Two charged anyons with statistics parameter 2/3 in a trap, between two solvable couplings

Two anyons in a plane gain the phase exp(iπα), α = 2/3, on exchange, and their wavefunction vanishes at contact. They have H = ½(p₁² + p₂² + r₁² + r₂²) + V in oscillator units, with V = 5/r at distance r. E is the lowest level with relative angular momentum α and an unexcited centre of mass.

Bounds are rounded outwards (lower ones down, upper ones up), and λ's fraction of the way between the solvable couplings is rounded down. Relative errors come from the printed numbers.

Write the state as f(r) times the free r^(2/3) exp(−r²/4). On f, H = 8/3 + K + V, and means ⟨…⟩ have the weight r^(7/3) exp(−r²/2). Here Krᵏ = k rᵏ − k(k + 4/3) rᵏ⁻². With V = λ/r and ε = E − 8/3, f = Σcₖrᵏ needs k(k + 4/3)cₖ = λcₖ₋₁ + (k − 2 − ε)cₖ₋₂, with c₀ = 1.

To end at degree 2 the series needs ε = 2, and then c₁ = (3/7)λ, c₂ = −3/10 + (9/140)λ² and c₃ = −(51/910)λ + (9/1820)λ³. The largest zero of c₃, λ² = 34/3, λ ≈ 3.36650, gives the nodeless ground state f ≈ 1 + 1.443r + 0.4286r².

To end at degree 3 the series needs ε = 3, and then c₁ = (3/7)λ, c₂ = −9/20 + (9/140)λ², c₃ = −(183/1820)λ + (9/1820)λ³ and c₄ = 27/1280 − (45/5824)λ² + (27/116480)λ⁴. The largest zero of c₄, λ² = 50/3 + √(1681/9), λ ≈ 5.50757, gives likewise f ≈ 1 + 2.360r + 1.500r² + 0.2724r³.

ε(λ) is concave, being a minimum of linear functions, and λ = 5 lies at least 0.76293 of the way from 3.36650 to 5.50757, so ε ≥ 2 + 0.76293 ≥ 2.762. The two exact states, used as trial states, give the tangents 2 + 1.6335 × 0.50167 ≤ 2.8195 and 3 − 0.50757 × 0.43769 ≤ 2.7779, whose slopes are their means of 1/r. The chord can be rescaled. Give the first problem 0.25 of the relative kinetic energy and 0.176 of the trap, and the second the rest. They use 3.36650(0.25³ × 0.176)^¼ + 5.50757(0.75³ × 0.824)^¼ ≈ 4.9999 of λ, so ε ≥ (11/3)√(0.25 × 0.176) + (14/3)√(0.75 × 0.824) − 5/3 ≥ 2.7710.

At λ = 5 itself, take ε = 2.731, the best from a scan, and stop at degree 3, working with exact coefficients and rounding only for display:
f ≈ 1 + (15/7)r + 1.1975r² + 0.17524r³
(K + V − 2.731)f ≈ 0.0008552r² + 0.04714r³.
Both are positive, so Barta gives ε ≥ 2.731.
With 3.519 and degree 2:
f ≈ 1 + (15/7)r + 1.0793r²
(K + V − 3.519)f ≈ −0.001393r − 1.639r².
Their signs differ everywhere, so the mean energy is lower and ε ≤ 3.519.

⟨Krᵏ⟩ = 0 and ⟨r⟩ = μ = √2 Γ(13/6)/Γ(5/3) ≈ 1.695560 give ⟨r²⟩ = 10/3, ⟨r³⟩ = (13/3)μ, ⟨r⁴⟩ = 160/9, ⟨r⁵⟩ = (247/9)μ and ⟨r⁶⟩ = 3520/27. So Barta's unrounded f has ⟨f²⟩ ≈ 134.22, mean 2.731 + 0.0438656 and variance 0.0002624. The series ends at degree 4 with one change of sign at λ ≈ 3.717, where the second level is therefore at least 4, and it rises with λ, so Temple subtracts 0.0002624/(4 − 2.7748656).

Against the estimate ε ≈ 2.77472285 from 14 powers:
method | ε | relative error
chord | ≥ 2.762 | 0.46%
rescaled chord | ≥ 2.7710 | 0.13%
series of degree 3 | ≥ 2.731 | 1.6%
Temple | ≥ 2.774651 | 0.0026%
better tangent | ≤ 2.7779 | 0.11%
series of degree 2 | ≤ 3.519 | 27%
mean of Barta's f | ≤ 2.77487 | 0.0053%
Hence 5.441317 ≤ E ≤ 5.44154.